Slowest relaxation of partner exchange among dimers of three kinds of atom

N particles react by
A + C ⇌ 2B, k = 9 forward, 2 back
A + E ⇌ B + D, k = 9 forward, 4 back
A + F ⇌ 2D, k = 9 forward, 4 back
B + E ⇌ C + D, k = 1 forward, 2 back
B + F ⇌ D + E, k = 2 forward, 2 back
C + F ⇌ 2E, k = 4 forward, 2 back
at rates k·nn′/N, or k·n(n − 1)/N for like reactants. Bound the master equation's least nonzero decay rate Δ, over all compositions, as N → ∞.

All bounds are rounded outwards (lower ones down, upper ones up).

Write dp/dt = −Hp/N. Detailed balance holds at A:B:C:D:E:F = 2:3:1:3:2:2, so H is similar to a sum of positive terms hᵢⱼ, one for each pair of particles. It conserves n(B) + 2n(C) + n(E) and n(B) + 2n(C) − n(D) − 2n(F). Two particles: H = [[9,−4], [−9,4]] on AC,BB; H = [[9,−4], [−9,4]] on AE,BD; H = [[9,−8], [−9,8]] on AF,DD; H = [[1,−2], [−1,2]] on BE,CD; H = [[2,−2], [−2,2]] on BF,DE; H = [[4,−4], [−4,4]] on CF,EE; and H = 0 on any other pair. So a pair term has norm 17.

Upper bounds. The fractions obey a′ = −9ac − 9ae − 9af + 2b² + 4bd + 4d², b′ = 18ac + 9ae − 4b² − 4bd − be − 2bf + 2cd + 2de, c′ = −9ac + 2b² + be − 2cd − 4cf + 2e², d′ = 9ae + 18af − 4bd + be + 2bf − 2cd − 8d² − 2de, e′ = −9ae + 4bd − be + 2bf + 2cd + 8cf − 2de − 4e², f′ = −9af − 2bf − 4cf + 4d² + 2de + 2e². Near an equilibrium, linear observables are eigenfunctions up to an error of order 1/√N, so each nonzero eigenvalue x of the linearized dynamics is at least Δ. Among the species present, its matrix is minus the Jacobian. For absent species it is instead minus the rate matrix of one such particle in that background, which counts as lost when a reaction leaves two of them. A search for equilibria with low x gave these examples. By composition A:B:C:D:E:F,
0:0:1:0:0:0 has [[9,0,0,0,0,0], [0,0,0,0,0,0], [0,0,0,0,0,0], [0,0,0,2,0,0], [0,0,0,0,0,0], [0,0,0,0,0,4]], x³(x − 2)(x − 4)(x − 9) = 0, so Δ ≤ 2.
0:0:0:0:0:1 has [[9,0,0,0,0,0], [0,2,0,0,0,0], [0,0,4,0,0,0], [0,0,0,0,0,0], [0,0,0,0,0,0], [0,0,0,0,0,0]], x³(x − 2)(x − 4)(x − 9) = 0, so Δ ≤ 2.
1:9:18:0:0:0 has [[162,−36,9,0,0,0], [−324,72,−18,0,0,0], [162,−36,9,0,0,0], [0,0,0,72,−18,0], [0,0,0,−72,18,0], [0,0,0,0,0,99]]/28, x³(14x − 45)(28x − 99)(28x − 243) = 0, so Δ ≤ 45/14.
1:0:0:9:0:36 has [[324,0,0,−72,0,9], [0,108,0,0,−27,0], [0,0,171,0,0,0], [−648,0,0,144,0,−18], [0,−108,0,0,27,0], [324,0,0,−72,0,9]]/46, x³(46x − 135)(46x − 171)(46x − 477) = 0, so Δ ≤ 135/46.
0:0:1:0:12:72 has [[765,0,0,0,0,0], [0,156,0,−26,0,0], [0,0,288,0,−48,4], [0,−156,0,26,0,0], [0,0,−576,0,96,−8], [0,0,288,0,−48,4]]/85, x³(85x − 182)(85x − 388)(x − 9) = 0, so Δ ≤ 182/85.
16:384:2048:6:64:1 has [[19017,−1560,144,−1584,144,144], [−37440,3162,−300,−2688,228,768], [18432,−1600,160,4096,−640,8192], [−594,−42,12,5856,−516,−1056], [576,38,−20,−5504,1052,−17152], [9,2,4,−176,−268,9104]]/2519, so Δ ≤ 2.551.

Lower bounds. H² sums products of pair terms that coincide (≥ 0), share one particle (T) or are disjoint (R ≥ 0). If T + tR ≥ κH for n particles and some fixed t, averaging over the n-subsets of N particles gives T + tR(n − 3)/(N − 3) ≥ κH(N − 2)/(n − 2). For large N the left side is at most H², so Δ ≥ κ/(n − 2). For n = 3, κ is the least generalized eigenvalue away from the zero mode. On the classes of connected states on which H acts, leaving out repeated spectra:
AAC,ABB: H = [[18,−4], [−18,4]], T = [[162,−36], [−162,36]], κ = 9
ABC,BBB: H = [[9,−12], [−9,12]], T = [[72,−96], [−72,96]], κ = 8
ABE,ACD,BBD: H = [[10,−2,−8], [−1,11,−4], [−9,−9,12]], T = [[54,36,−64], [18,36,−32], [−72,−72,96]], (2κ − 3)(κ − 8) = 0, κ = 3/2
ABF,ADE,BDD: H = [[11,−2,−8], [−2,11,−8], [−9,−9,16]], T = [[36,36,−64], [36,72,−96], [−72,−108,160]], 13κ² − 148κ + 144 = 0, κ = (74 − 2√901)/13
ACE,BBE,BCD: H = [[18,−4,−4], [−9,6,−2], [−9,−2,6]], T = [[162,−36,−36], [−81,18,18], [−81,18,18]], κ(κ − 9) = 0, κ = 0
ACF,AEE,BBF,BDE,CDD: H = [[22,−4,−4,0,−8], [−4,22,0,−4,0], [−9,0,8,−2,0], [0,−18,−4,7,−4], [−9,0,0,−1,12]], T = [[306,−144,−68,32,−136], [−144,306,32,−64,48], [−153,72,40,−22,80], [144,−288,−44,70,−64], [−153,54,40,−16,72]], 79κ⁴ − 2345κ³ + 17763κ² − 25319κ − 13986 = 0, κ = −0.4210
ADF,DDD: H = [[9,−24], [−9,24]], T = [[144,−384], [−144,384]], κ = 16
AEF,BDF,DDE: H = [[18,−4,−8], [−9,6,−4], [−9,−2,12]], T = [[162,−28,−88], [−63,20,16], [−99,8,72]], 2κ² − 23κ + 41 = 0, κ = (23 − √201)/4
BCE,CCD: H = [[1,−4], [−1,4]], T = [[2,−8], [−2,8]], κ = 2
BCF,BEE,CDE: H = [[6,−4,−2], [−4,6,−2], [−2,−2,4]], T = [[16,−12,−4], [−12,18,−6], [−4,−6,10]], (5κ − 12)(κ − 3) = 0, κ = 12/5
BEF,CDF,DEE: H = [[3,−2,−4], [−1,6,−4], [−2,−4,8]], T = [[8,4,−20], [2,16,−20], [−10,−20,40]], (2κ − 3)(κ − 5) = 0, κ = 3/2
CCF,CEE: H = [[8,−4], [−8,4]], T = [[32,−16], [−32,16]], κ = 4
That proves nothing.
For n = 4, t = 1, κ is the least generalized eigenvalue away from the zero mode. On the worst classes of connected states on which H acts, leaving out repeated spectra:
ACCE,BBCE,BCCD: H = [[27,−4,−4], [−18,6,−4], [−9,−2,8]], T + R = [[486,−72,−72], [−324,58,28], [−162,14,44]], (κ − 3)(κ − 18) = 0, κ = 3
ACCF,ACEE,BBCF,BBEE,BCDE,CCDD: H = [[35,−4,−4,0,0,−8], [−8,31,0,−4,−4,0], [−18,0,12,−4,−2,0], [0,−9,−4,12,−2,0], [0,−18,−4,−4,9,−8], [−9,0,0,0,−1,16]], T + R = [[950,−232,−136,32,32,−272], [−464,718,64,−104,−100,96], [−612,144,140,−56,−26,160], [144,−234,−56,108,8,16], [288,−450,−52,16,108,−176], [−306,54,40,4,−22,176]], κ = 3.365
ACFF,AEEF,BBFF,BDEF,CDDF,DDEE: H = [[35,−4,−4,0,−8,0], [−8,31,0,−4,0,−8], [−9,0,12,−2,0,0], [0,−18,−8,9,−4,−8], [−18,0,0,−1,16,−4], [0,−9,0,−2,−4,20]], T + R = [[950,−232,−136,32,−272,64], [−464,718,64,−92,112,−240], [−306,72,112,−34,80,16], [288,−414,−136,118,−56,−40], [−612,126,80,−14,240,−104], [144,−270,16,−10,−104,304]], κ = 3.175
So Δ ≥ 3/2.

Lower bounds on Δ as n grows. Knabe's version uses only the n-particle gap ε and the pair term's norm, and the other columns are κ/(n − 2):
n | largest matrix | gap ε of H ≥ | Knabe (ε − 17)/(n − 2) | t = 0 | t = 1 | t = 100 | seconds
3 | 5 | 5 | none | fails (≈ −0.42) | fails (≈ −0.42) | fails (≈ −0.42) | 0.05
4 | 6 | 7 | none | 1.40 | 3/2 | 3/2 | 0.2
5 | 9 | 9 | none | 17/9 | 17/9 | 17/9 | 0.4
7 | 18 | 13 | none | 2 | 2 | 2 | 0.8
10 | 40 | 19 | 1/4 | 2 | 2 | 2 | 3

So Δ = 2 exactly. A worst state (uncertified) at n = 10, t = 100 has mean composition ≈0:1:89:9:1:≈0%, against 0:0:100:0:0:0% for the nearest tied best equilibrium above.